A copper complex with 13 nuclei, in a field

An electron spin 1/2 has H = 200 Sᶻ + Σ A S·I (model values, MHz) with 1 × ⁶³Cu (I = 3/2, A = 20), 8 × ³⁵Cl (I = 3/2, A = 6) and 4 × ³⁵Cl (I = 3/2, A = 2). Bound the lowest energy E at M = Sᶻ + Σ Iᶻ = −12, 0 and 10.

Bounds are rounded outwards (lower ones down, upper ones up), and the pieces' minima and the coefficients in Hψ/ψ are rounded down. Gains and percentages come from the printed bounds.

A star of bonds has no sign problem, so by Perron–Frobenius each group's total spin K is maximal in the lowest state, K = (3/2, 12, 6). Give each a piece A S·K + βSᶻ − μm, with m = Sᶻ + Kᶻ. These sum to H − μM if Σβ = 200 + 2μ, and then E ≥ μM + the sum of their minima. Their lower Breit–Rabi levels are −A/4 − μm − ½√(A²(K+½)² + 2Aβm + β²), or AK/2 ± β/2 − μm in the stretched states m = ±(K+½). With μ = 0, β = (126, 56, 18) gives E ≥ −80.027 − 65.705 − 15.409 = −161.141 at every M.

Barta's bound is E ≥ min Hψ/ψ for any ψ > 0, with the off-diagonal elements made negative. View a group as 2K qubits with n up, and take ψ = Π zⁿ. To the diagonal energy, flip-flops add −Σ|A|z(2K − n)/2 with the electron up, and −Σ|A|n/(2z) with it down.

M = −12. The basis state Sᶻ = −1/2, Kᶻ = (3/2, −7, −6) gives E ≤ −(200 + 20×3/2 − 6×7 − 2×6)/2 = −88. With μ = −3.9 the minima are:
  A = 20, β = 37, at m = 1: −5 + 3.9 − ½√(40² + 1480 + 37²) ≥ −34.451
  A = 6, β = 143, at m = −17/2: −1.5 − 33.15 − ½√(75² − 14586 + 143²) ≥ −88.242
  A = 2, β = 12.2, at m = −11/2: −0.5 − 21.45 − ½√(13² − 268.4 + 12.2²) ≥ −25.466
So E ≥ −34.451 − 88.242 − 25.466 + 46.8 = −101.359. With z = (2.57, 1.17, 0.219), Hψ/ψ is at least:
  electron up, Σn = 7: −120.968 + 35.7n₁ + 6.51n₂ + 1.219n₃, least at (0, 0, 7): −112.435
  electron down, Σn = 8: −43 − 13.892n₁ − 5.565n₂ − 5.567n₃, least at (3, 0, 5): −112.511
So E ≥ −112.511 by Barta. Diagonalizing 56 states certifies [−96.604, −96.603], with ⟨Kᶻ⟩ ≈ (1.19, −6.82, −5.93).

M = 0. The basis state Sᶻ = −1/2, Kᶻ = (3/2, 5, −6) gives E ≤ −(200 + 20×3/2 + 6×5 − 2×6)/2 = −124. With μ = −2.3 the minima are:
  A = 20, β = 51, at m = 1: −5 + 2.3 − ½√(40² + 2040 + 51²) ≥ −42.200
  A = 6, β = 125.4, at m = 7/2: −1.5 + 8.05 − ½√(75² + 5266.8 + 125.4²) ≥ −75.024
  A = 2, β = 19, at m = −13/2 (stretched): 6 − 9.5 − 14.95 ≥ −18.450
So E ≥ −42.200 − 75.024 − 18.450 = −135.674. With z = (2.8, 2.8, 1), Hψ/ψ is at least:
  electron up, Σn = 19: −254.6 + 38n₁ + 11.4n₂ + 2n₃, least at (0, 7, 12): −150.8
  electron down, Σn = 20: −43 − 13.572n₁ − 4.072n₂ − 2n₃, least at (3, 17, 0): −152.94
So E ≥ −152.94 by Barta. Diagonalizing 104 states certifies [−131.0911, −131.0910], with ⟨Kᶻ⟩ ≈ (1.37, 4.96, −5.86).

M = 10. The basis state Sᶻ = −1/2, Kᶻ = (3/2, 12, −3) gives E ≤ −(200 + 20×3/2 + 6×12 − 2×3)/2 = −148. With μ = −1.1 the minima are:
  A = 20, β = 106.8, at m = 1: −5 + 1.1 − ½√(40² + 4272 + 106.8²) ≥ −69.624
  A = 6, β = 42, at m = 23/2: −1.5 + 12.65 − ½√(75² + 5796 + 42²) ≥ −46.263
  A = 2, β = 49, at m = −5/2: −0.5 − 2.75 − ½√(13² − 490 + 49²) ≥ −26.054
So E ≥ −69.624 − 46.263 − 26.054 − 11 = −152.941. With z = (3.9, 7.3, 24), Hψ/ψ is at least:
  electron up, Σn = 29: −887.6 + 49n₁ + 24.9n₂ + 25n₃, least at (0, 24, 5): −165
  electron down, Σn = 30: −43 − 12.565n₁ − 3.411n₂ − 1.042n₃, least at (3, 24, 3): −165.685
So E ≥ −165.685 by Barta. Diagonalizing 72 states certifies [−149.9853, −149.9852], with ⟨Kᶻ⟩ ≈ (1.49, 11.92, −2.92).

Each bound's distance from the upper end of E's enclosure, relative to that end's gain below the basis state. The last two bounds optimize a log ψ that is quadratic in the n's:
M | gain | pieces | Barta | quadratic, lower | quadratic, upper
−12 | 8.603 | 55% | 185% | −97.83 (14%) | −96.578 (0.29%)
0 | 7.091 | 65% | 308% | −131.96 (12%) | −131.0812 (0.14%)
10 | 1.9852 | 149% | 791% | −151.38 (70%) | −149.9788 (0.32%)